Borromean windows of AABC and its parts, in two-Yukawa wells

Particles move in the three-dimensional continuum at zero total momentum, with H = Σkᵢpᵢ² + gΣxᵢⱼ v(rᵢⱼ), p = −i∇ and v(r) = 2 exp(−3r)/r − exp(−r)/r. Here k = ħ²/2m is 1/2 for A, 1 for B and 1/5 for C, and x is 0 for AA, 1 for AB, 0.33 for AC and 0.4 for BC. Like particles are bosons. For AAB, AAC, ABC and AABC, numbered as written, bound the critical g above which H has negative spectrum. Which can be bound while none of their parts is?

Bounds are rounded outwards (lower ones down, upper ones up), which can only narrow a proved window. The table's ratios come from the printed bounds, and are also rounded outwards.

Counting nodes at zero energy shows that p² + gv first binds at g₀ ∈ [2.9453, 2.9454]. So a pair binds at g₀(kᵢ + kⱼ)/x, which is in [4.417, 4.419] for AB, [6.247, 6.248] for AC and [8.835, 8.837] for BC.
If the kinetic energy T is at least Σaᵢⱼpᵢⱼ², with each pᵢⱼ conjugate to rᵢⱼ, then H ≥ 0 for g ≤ g₀ min(a/x). The naive shares (kᵢ + kⱼ)/(number of bodies − 1) drop each pair's overall motion, and Hall and Post's (kᵢ + kⱼ)(mᵢ + mⱼ)/Σm do not. Better still, take a simplex with squared edges Dᵢⱼ, put (Dⱼₗ − Dᵢₗ)/2Dᵢⱼ of each spectator's pₗ into pᵢⱼ, match T whenever pᵢ = −pⱼ and the rest vanish, and tune D until a is nearly proportional to x. Shares and their equations are exact rationals, used unrounded, and decimals of a/x are rounded down. In the other direction, a trial state has negative energy above g = ⟨T⟩/⟨−Σxv⟩.

AAB. For AB, the naive a/x = 3/4 gives 2.208, and Hall and Post's 9/10 gives 2.650. Edges D₁₂ = 21 and D₁₃ = 17 give p₁₂ = (p₁ − p₂)/2 and p₁₃ = (p₁ − p₃)/2 − (2/17)p₂. Matching needs
a₁₂ + 0.7630 a₁₃ ≈ 1
(1/4) a₁₂ + 1.1462 a₁₃ ≈ 1.5
so T ≈ 0.001811 p₁₂² + 1.308 (p₁₃² + p₂₃²). Now a/x ≥ 1.308, and nothing binds up to 3.852.

AAC. For AC, the naive a/x = 35/33 gives 3.123, and Hall and Post's 1.649 gives 4.856. Edges D₁₂ = 29 and D₁₃ = 17 give p₁₂ = (p₁ − p₂)/2 and p₁₃ = (p₁ − p₃)/2 − (6/17)p₂. Matching needs
a₁₂ + (841/578) a₁₃ = 1
(1/4) a₁₂ + (1181/1156) a₁₃ = 7/10
so T = (4/845) p₁₂² + (578/845) (p₁₃² + p₂₃²). Now a/x ≥ 2.072, and nothing binds up to 6.102.

ABC. For AB, AC and BC, the naive a/x = (3/4, 35/33, 3/2) gives 2.208, and Hall and Post's (9/16, 1.856, 9/4) gives only 1.656. Edges D₁₂ = 32, D₁₃ = 29 and D₂₃ = 38 give p₁₂ = (p₁ − p₂)/2 + (9/64)p₃, p₁₃ = (p₁ − p₃)/2 + (3/29)p₂ and p₂₃ = (p₂ − p₃)/2 − (3/76)p₁. Matching needs
a₁₂ + 0.1573 a₁₃ + 0.2910 a₂₃ ≈ 1.5
0.1292 a₁₂ + a₁₃ + 0.2121 a₂₃ ≈ 0.7
0.4104 a₁₂ + 0.3641 a₁₃ + a₂₃ ≈ 1.2
so T ≈ 1.282 p₁₂² + 0.4243 p₁₃² + 0.5193 p₂₃². Now a/x ≥ (1.282, 1.285, 1.298), and nothing binds up to 3.775.

AABC. For AB, AC and BC, the naive a/x = (1/2, 0.7070, 1) gives 1.472, and Hall and Post's (9/20, 49/33, 9/5) gives only 1.325. Edges D₁₂ = 101, D₁₃ = 89, D₁₄ = 76 and D₃₄ = 84 give p₁₂ = (p₁ − p₂)/2, p₁₃ = (p₁ − p₃)/2 − (6/89)p₂ + (4/89)p₄, p₁₄ = (p₁ − p₄)/2 − (25/152)p₂ − (5/152)p₃ and p₃₄ = (p₃ − p₄)/2 − (13/168)(p₁ + p₂). Matching needs
a₁₂ + 0.6439 a₁₃ + 0.8831 a₁₄ ≈ 1
(1/4) a₁₂ + 1.1871 a₁₃ + 0.3013 a₁₄ + 0.3334 a₃₄ ≈ 1.5
(1/4) a₁₂ + 0.2197 a₁₃ + 1.1126 a₁₄ + 0.1786 a₃₄ ≈ 0.7
0.5939 a₁₃ + 0.4364 a₁₄ + a₃₄ ≈ 1.2
so T ≈ 0.01155 p₁₂² + 1.054 (p₁₃² + p₂₃²) + 0.3509 (p₁₄² + p₂₄²) + 0.4210 p₃₄². Now a/x ≥ (1.053, 1.063, 1.052), and nothing binds up to 3.098.

Sums of correlated Gaussians (their number and time in brackets) give upper bounds. A cluster also has negative spectrum once any part of it does, which gives the better upper bound 6.248 for AAC (from AC) and 4.419 for ABC (from AB). The last column is the critical g relative to the g at which one of the cluster's pairs first binds, so it is at most 1.
cluster | critical g ≥ | ≤, small basis | ≤, large basis | ratio
AAB | 3.852 | 4.332 (8, 0.1 s) | 4.281 (32, 1.0 s) | [0.871, 0.970]
AAC | 6.102 | 6.276 (8, 0.1 s) | 6.260 (32, 1.5 s) | [0.976, 1.000]
ABC | 3.775 | 4.529 (8, 0.1 s) | 4.422 (32, 0.9 s) | [0.854, 1.000]
AABC | 3.098 | 3.914 (10, 0.4 s) | 3.867 (48, 6.0 s) | [0.701, 0.876]
AAB is bound with no bound part for 4.281 < g ≤ 4.417. For AAC no window below the pair's 6.247 is proved. For ABC no window below the pair's 4.417 is proved. AABC has negative spectrum before any pair does, but ABC is only excluded up to 3.775, so which of them binds first is undecided.